CH⁶⁺ at a bond length of 8, lowest δ state: from a local energy fitted at a few configurations to a proof

An electron moves around two fixed nuclei on the z axis: A, of charge 6, at z = −4, and B, of charge 1, at z = 4. Its distances are a from A and b from B. E is the lowest level with angular momentum 2 about the z axis. In atomic units, without the constant Coulomb energy between A and B,
  H = −∇²/2 + V, with V = −6/a − 1/b.
A large variational calculation gives E ≈ −2.12319 (computed), and the continuum for this symmetry starts at 0. The task is to prove a lower bound without a basis set.

The configurations are |a − b| ≤ 8 ≤ a + b. Let c = (a² + b² − 64)/(2ab), the cosine of the angle between the directions to A and B. The lowest state is unique and has no nodes beyond those that its symmetry forces, so it is χ times a function of a and b, where χ = (x + iy)². As ∇²χ = 0, ∇²(χf) = χΔf, where Δf = ∇²f + 2∇χ·∇f/χ. Then
  |∇a|² = 1, |∇b|² = 1, ∇a·∇b = c, Δa = 6/a, Δb = 6/b.

The local energy of φ = χ exp(−S) is
  W = Hφ/φ = V + ΔS/2 − |∇S|²/2.
For any state ψ of this form, integration by parts gives ⟨ψ|H − W|ψ⟩ = ∫|∇ψ − ψ∇φ/φ|²/2 ≥ 0, so E ≥ inf W (Barta's inequality). Here S must be finite inside the region. It may have cusps, but no kink across a surface, which would add a delta function to W. It is easy to choose the coefficients that maximize the lowest W on a sample of configurations, but that proves nothing, since the optimum tends to push W down wherever it is not sampled. So minimize W numerically to find a counterexample, a simple configuration where W is lower, add it to the sample, and optimize again. The coefficients are rounded one at a time, optimizing the rest again. Rounding can lower W a little. The final bound is a round number just below inf W, and its gap to E comes from the printed numbers. Where W can diverge, the constraint is that its leading coefficient is not negative. Limits are for ε → 0⁺.

Take S = αa + βb + γ(a − b)² + δ(a − b)⁵ + η ln(8.5 + a − b), for which
  ∂S/∂a = α + 2γ(a − b) + 5δ(a − b)⁴ + η/(8.5 + a − b),
  ∂S/∂b = β − 2γ(a − b) − 5δ(a − b)⁴ − η/(8.5 + a − b),
  ΔS = 6α/a + 12γ(a − b)/a + 30δ(a − b)⁴/a + 6β/b − 12γ(a − b)/b − 30δ(a − b)⁴/b + 4γ + 40δ(a − b)³ − 4γc − 40δc(a − b)³ + 6η/(a(8.5 + a − b)) − 6η/(b(8.5 + a − b)) − 2η/(8.5 + a − b)² + 2ηc/(8.5 + a − b)².
The last three terms of S were picked by scanning about 30 simple ones, with constants sized from the variational wave function. That scan already optimized S over all configurations, and proved E ≥ −2.1271 with
  S = 1.899a + 0.115b − 0.0093(a − b)² − 0.0000037(a − b)⁵ + 0.024 ln(8.5 + a − b).
Here the coefficients are found again from a sample, and the known optimum's gap to E sets how finely to round, and when to stop.

Begin with a sample of typical configurations, drawn at random from the variational wave function and moved to the nearest points of a coarse grid:
  a = 2.5, b = 9.5 (on the side of A): W ≈ −2.5053 + 1.2α + 0.31579β − 11.747γ + 8448.6δ + 0.44912η − (0.70711α + 0.48381β − 3.1262γ + 2680.7δ + 0.14886η)² − (0.51568β + 7.2195γ − 6190.8δ − 0.34379η)²
  a = 1.5, b = 8.5 (on the side of A): W ≈ −4.1176 + 2α + 0.35294β − 21.882γ + 15738δ + 0.8366η − (0.70711α + 0.29116β − 5.8232γ + 4993.4δ + 0.2773η)² − (0.64438β + 9.0213γ − 7735.8δ − 0.42959η)²
  a = 4, b = 10 (on the side of A): W ≈ −1.6 + 0.75α + 0.3β − 4.7γ + 1404δ + 0.124η − (0.7071α + 0.4596β − 2.97γ + 1604δ + 0.09899η)² − (0.5374β + 6.448γ − 3482δ − 0.2149η)²
  a = 2, b = 7 (on the side of A): W ≈ −3.1429 + 1.5α + 0.42857β − 7.9286γ − 133.93δ + 0.19242η − (0.70711α − 0.27779β − 9.849γ + 3077.8δ + 0.2814η)² − (0.65026β + 6.5026γ − 2032δ − 0.18579η)²
  a = 1.5, b = 7.5 (on the side of A): W ≈ −4.1333 + 2α + 0.4β − 16.711γ + 4992δ + 0.44089η − (0.70711α − 0.17285β − 10.559γ + 5702.1δ + 0.35198η)² − (0.68566β + 8.2279γ − 4443δ − 0.27426η)²
  a = 2, b = 8 (on the side of A): W ≈ −3.125 + 1.5α + 0.375β − 11.75γ + 3510δ + 0.31η − (0.7071α + 0.08839β − 7.425γ + 4009δ + 0.2475η)² − (0.7016β + 8.419γ − 4546δ − 0.2806η)²
  a = 1, b = 8 (on the side of A): W ≈ −6.125 + 3α + 0.375β − 34.88γ + 25080δ + 1.333η − (0.7071α + 0.04419β − 9.281γ + 7958δ + 0.4419η)² − (0.7057β + 9.88γ − 8472δ − 0.4705η)²
  a = 3, b = 9 (on the side of A): W ≈ −2.1111 + α + 0.33333β − 6.963γ + 2080δ + 0.1837η − (0.70711α + 0.34046β − 4.3998γ + 2375.9δ + 0.14666η)² − (0.61975β + 7.437γ − 4016δ − 0.2479η)²
  a = 2.5, b = 7.5 (on the side of A): W ≈ −2.5333 + 1.2α + 0.4β − 5.92γ − 100δ + 0.14367η − (0.70711α − 0.028284β − 7.3539γ + 2298.1δ + 0.21011η)² − (0.70654β + 7.0654γ − 2207.9δ − 0.20187η)²
  a = 2.25, b = 9.75 (on the side of A): W ≈ −2.7692 + 1.3333α + 0.30769β − 15.031γ + 14736δ + 0.849η − (0.70711α + 0.5822β − 1.8735γ + 1976δ + 0.1249η)² − (0.40129β + 6.0194γ − 6348.6δ − 0.40129η)²
  a = 1.25, b = 8.75 (on the side of A): W ≈ −4.9143 + 2.4α + 0.34286β − 30.149γ + 29555δ + 1.7029η − (0.70711α + 0.45659β − 3.7578γ + 3963.3δ + 0.25052η)² − (0.53993β + 8.099γ − 8541.9δ − 0.53993η)²
  a = 1.2, b = 7.2 (on the side of A): W ≈ −5.139 + 2.5α + 0.4167β − 21.76γ + 6500δ + 0.5741η − (0.7071α − 0.4387β − 13.75γ + 7425δ + 0.4583η)² − (0.5546β + 6.655γ − 3594δ − 0.2218η)²
  a = 0.75, b = 8.25 (on the side of A): W ≈ −8.1212 + 4α + 0.36364β − 53.293γ + 52244δ + 3.0101η − (0.70711α + 0.26427β − 6.6425γ + 7005.8δ + 0.44283η)² − (0.65587β + 9.838γ − 10376δ − 0.65587η)²
  a = 1.1, b = 8.9 (on the side of A): W ≈ −5.5669 + 2.7273α + 0.33708β − 36.964γ + 42705δ + 3.0852η − (0.70711α + 0.59299β − 1.7803γ + 2112.1δ + 0.16303η)² − (0.38518β + 6.0089γ − 7128.8δ − 0.55026η)²
The last eight were added one at a time, because the fits to smaller samples lost too much in rounding.

Round 1. The best coefficients for the sample are about η = −0.1, δ = 0.0000157, γ = 0.0266, β = −0.2492 and α = 2.2604, and the lowest W in it is then −2.1243.
A counterexample is a = 8 + ε, b = ε (at B), where
  εW → 3β − 48γ − 61440δ − 2η/11 − 1.
With these coefficients that is −4.0, so W → −∞. Add it to the sample.

Round 2. The best coefficients for the sample are about η = 0.04, δ = −0.00000451, γ = −0.00864, β = 0.1052 and α = 1.907, and the lowest W in it is then −2.1257.
A counterexample is a = 8.1, b = 0.1 (on the axis, on the side of B), where
  W = −α²/2 − αβ − β²/2 + 10α/27 + 30β − 12800γ/27 − 16384000δ/27 − 1600η/891 − 290/27.
With these coefficients that is −2.1420. Add it to the sample.

Round 3. The best coefficients for the sample are about η = 0.041, δ = −0.0000046, γ = −0.00873, β = 0.106 and α = 1.9061, and the lowest W in it is then −2.1257.
A counterexample is a = 1, b = 8.3 (on the side of A), where
  W ≈ −6.1205 + 3α + 0.36145β − 37.233γ + 32445δ + 1.7508η − (0.70711α + 0.2509β − 6.6607γ + 6477.8δ + 0.38018η)² − (0.6611β + 9.652γ − 9387δ − 0.55092η)².
With these coefficients that is −2.1280. Add it to the sample.

Round 4. The best coefficients for the sample are about η = 0.027, δ = −0.00000414, γ = −0.0091, β = 0.1078 and α = 1.9047, and the lowest W in it is then −2.1263.
A counterexample is a = 2, b = 7.5 (on the side of A), where
  W ≈ −3.1333 + 1.5α + 0.4β − 9.85γ + 1289.4δ + 0.24167η − (0.70711α − 0.088388β − 8.7504γ + 3639.6δ + 0.26517η)² − (0.70156β + 7.7172γ − 3209.9δ − 0.23385η)².
With these coefficients that is −2.1278. Add it to the sample.

Round 5. The best coefficients for the sample are about η = 0.019, δ = −0.0000036, γ = −0.0094, β = 0.1138 and α = 1.8988, and the lowest W in it is then −2.1265.
A counterexample is a = 1, b = 8.5 (on the side of A), where
  W ≈ −6.1176 + 3α + 0.35294β − 38.794γ + 38031δ + 2.1912η − (0.70711α + 0.38475β − 4.8354γ + 5099.8δ + 0.32236η)² − (0.59327β + 8.899γ − 9385.7δ − 0.59327η)².
With these coefficients that is −2.1272. Add it to the sample.

Round 6. The best coefficients for the sample are about η = 0.025, δ = −0.0000038, γ = −0.0092, β = 0.113 and α = 1.9009, and the lowest W in it is then −2.1266.
A counterexample is a = 1.1, b = 8.5 (on the side of A), where
  W ≈ −5.5722 + 2.7273α + 0.35294β − 34.152γ + 31594δ + 1.7501η − (0.70711α + 0.35771β − 5.171γ + 5238.6δ + 0.31763η)² − (0.60995β + 9.0273γ − 9145.2δ − 0.5545η)².
With these coefficients that is −2.1271. Add it to the sample.

Round 7. The best coefficients for the sample are about η = 0.025, δ = −0.0000038, γ = −0.0093, β = 0.1134 and α = 1.8992, and the lowest W in it is then −2.1266.
A counterexample is a = 1.8, b = 7.7 (on the side of A), where
  W ≈ −3.4632 + 1.66667α + 0.38961β − 12.9632γ + 3411.87δ + 0.335402η − (0.707107α − 0.0374981β − 8.78634γ + 4511.32δ + 0.286386η)² − (0.706112β + 8.33212γ − 4278.11δ − 0.271581η)².
With these coefficients that is −2.1271. Add it to the sample.

Round 8. The best coefficients for the sample are about η = 0.038, δ = −0.0000043, γ = −0.0089, β = 0.1108 and α = 1.9038, and the lowest W in it is then −2.1267.
A counterexample is a = 1.2, b = 8.5 (on the side of A), where
  W ≈ −5.1176 + 2.5α + 0.35294β − 30.297γ + 26402δ + 1.4246η − (0.70711α + 0.33588β − 5.42γ + 5271.2δ + 0.30936η)² − (0.62224β + 9.0848γ − 8835.3δ − 0.51854η)².
With these coefficients that is −2.1273. Add it to the sample.

Round 9. The best coefficients for the sample are about η = 0.027, δ = −0.0000039, γ = −0.0091, β = 0.112 and α = 1.9031, and the lowest W in it is then −2.1269.
A counterexample is a = 9, b = 1 (on the axis, on the side of B), where
  W = −α²/2 − αβ − β²/2 + α/3 + 3β − 128γ/3 − 163840δ/3 − 16η/99 − 5/3.
With these coefficients that is −2.1297. Add it to the sample.

Round 10. The best coefficients for the sample are about η = 0.028, δ = −0.000004, γ = −0.0091, β = 0.111 and α = 1.9032, and the lowest W in it is then −2.1268.
No configuration is much lower now. With S = 1.9032a + 0.111b − 0.0091(a − b)² − 0.000004(a − b)⁵ + 0.028 ln(8.5 + a − b), the inequality W ≥ −2.1272, with its denominators cleared, was verified rigorously for all configurations by Bernstein subdivision. That proves E ≥ −2.1272, which leaves a gap of 0.0040 to the computed E. This bound is worse than the −2.1271 that the scan had already proved. Without rounding, the lowest W in the sample could reach −2.1268 (computed). So no coefficients can give more than about that, and the rest of the gap needs more terms.